Lower bounds from smaller clusters, for charges (−1, −1, +4, −2) of masses (5, 3, 1.5, 1)

Four point charges move in continuous three-dimensional space, with H = Σ pᵢ²/2mᵢ + Σᵢ<ⱼ qᵢqⱼ/rᵢⱼ and ħ = 1. Particles 1 to 4 have charges −1, −1, +4, −2 and masses 5, 3, 1.5, 1. E is the bottom of the spectrum, at zero total momentum. Labels such as 13 name groups of particles. Bound E by splitting H.

Bounds are rounded outwards (lower ones down, upper ones up), with each ν in the sums over pairs rounded down. Gaps, and percentages of them, come from the printed numbers.

If H is split into pieces, E is at least the sum of their ground energies. An attraction −g/r with kinetic energy νk²/2, where the momentum k is conjugate to the separation, has the ground energy −g²/(2ν). An isolated pair has ν = 1/mᵢ + 1/mⱼ:
attracting pairs | g | ν | energy alone
13 | 4 | 13/15 | −9.231
23 | 4 | 1 | −8
34 | 8 | 5/3 | −19.2

Drop the repulsions (12, 14, 24) and divide each particle's kinetic energy equally among its attractions. Rounded down, the pairs get ν₁₃ = 0.4222; ν₂₃ = 5/9; ν₃₄ = 11/9, so E ≥ −½[16/0.4222 + 16/(5/9) + 64/(11/9)] ≥ −59.531. Better, particle 3 gives 0.52 to 13, 0.33 to 23 and 0.15 to 34. Then ν₁₃ = 0.5466; ν₂₃ = 0.5533; ν₃₄ = 1.1, and E ≥ −½[16/0.5466 + 16/0.5533 + 64/1.1] ≥ −58.186.

At zero total momentum p₁ can be eliminated, and any combination Σcₙpₙ with cⱼ − cᵢ = 1 (and c₁ = 0) is conjugate to the separation of i and j. A semidefinite program picks
k₁₃ = 0.551p₂ + p₃ + 0.679p₄, ν₁₃ = 0.678
k₂₃ = −0.652p₂ + 0.348p₃ + 0.102p₄, ν₂₃ = 0.769
k₃₄ = −0.002p₂ − 0.247p₃ + 0.753p₄, ν₃₄ = 1.548
To three decimals, Σνk² is 0.533p₂² + 0.866p₃² + 1.198p₄² + 0.4p₂·p₃ + 0.4p₂·p₄ + 0.399p₃·p₄, and twice the kinetic energy is 0.533p₂² + 0.867p₃² + 1.2p₄² + 0.4p₂·p₃ + 0.4p₂·p₄ + 0.4p₃·p₄. Unrounded, the latter minus the former is positive semidefinite. So E ≥ −½[16/0.678 + 16/0.769 + 64/1.548] ≥ −42.875.

A triple can also keep part of a repulsion. Each takes a positive part of the kinetic form, which fixes its three ν (rounded here, with their shares of the isolated values; the rest of each is spent in triples that lack that pair). Its energy is at least inf (hφ)/φ for its Hamiltonian h and any φ > 0 (Barta). Here log φ is a polynomial of 255 terms in compactified distances, and Bernstein expansions verify the infimum. With optimized shares:
123: potential −1.6/r₁₃ − 1.68/r₂₃ + 1/r₁₂, with ν₁₃ = 0.3562 (41%), ν₂₃ = 0.4292 (43%), ν₁₂ = 0.1387 (26%). Its pair 13 alone would have −3.593, and the triple is above −5.0083.
134: potential −2.4/r₁₃ − 4.32/r₃₄ + 2/r₁₄, with ν₁₃ = 0.4572 (53%), ν₃₄ = 0.8904 (53%), ν₁₄ = 0.4933 (41%). Its pair 34 alone would have −10.48, and the triple is above −11.7552.
234: potential −2.32/r₂₃ − 3.68/r₃₄ + 2/r₂₄, with ν₂₃ = 0.4855 (49%), ν₃₄ = 0.7634 (46%), ν₂₄ = 0.4983 (37%). Its pair 34 alone would have −8.870, and the triple is above −9.6103.
So E ≥ −5.0083 − 11.7552 − 9.6103 ≥ −26.374.

From above, 200 correlated Gaussians give E ≤ −25.722, in ball arithmetic. Relative to that energy:
pieces | E ≥ | gap | seconds
pairs, equal shares | −59.531 | 131% | –
pairs, tuned shares | −58.186 | 126% | –
pairs, mixed momenta | −42.875 | 67% | 0.03
triples | −26.374 | 2.5% | 70
Thus −26.374 ≤ E ≤ −25.722, from the row for triples. Triples close 96% of the gap that pairs leave.

The rest is uncertified. The triples' own trial energies add up to −26.297, so up to about 12% of their gap comes from bounding them, and the rest from the splitting. With the repulsions dropped, the best triples would give about −42.2. In the Gaussian state the repulsion is 2.47 (12), 5.38 (14) and 4.54 (24), or 72% of the pairs' gap of 17.153. Each triple's mean in that state exceeds its bound. The last column is the loss, relative to |E|, of the best splitting without that triple and its copies.
triple | mean | excess, over all copies | loss without it
123 | −4.8415 | 0.1668 | 12%
134 | −11.5200 | 0.2352 | 24%
234 | −9.3612 | 0.2491 | 21%

The relaxations' optimal ⟨1/r⟩, beside the Gaussian state's:
pairs | coupling | pairs' optimum | triples' optimum | Gaussians
12 | +1 | dropped | 2.4 | 2.47
13 | −4 | 5.90 | 4.2 | 4.13
14 | +2 | dropped | 2.6 | 2.69
23 | −4 | 5.20 | 3.3 | 3.22
24 | +2 | dropped | 2.1 | 2.27
34 | −8 | 5.17 | 4.3 | 4.31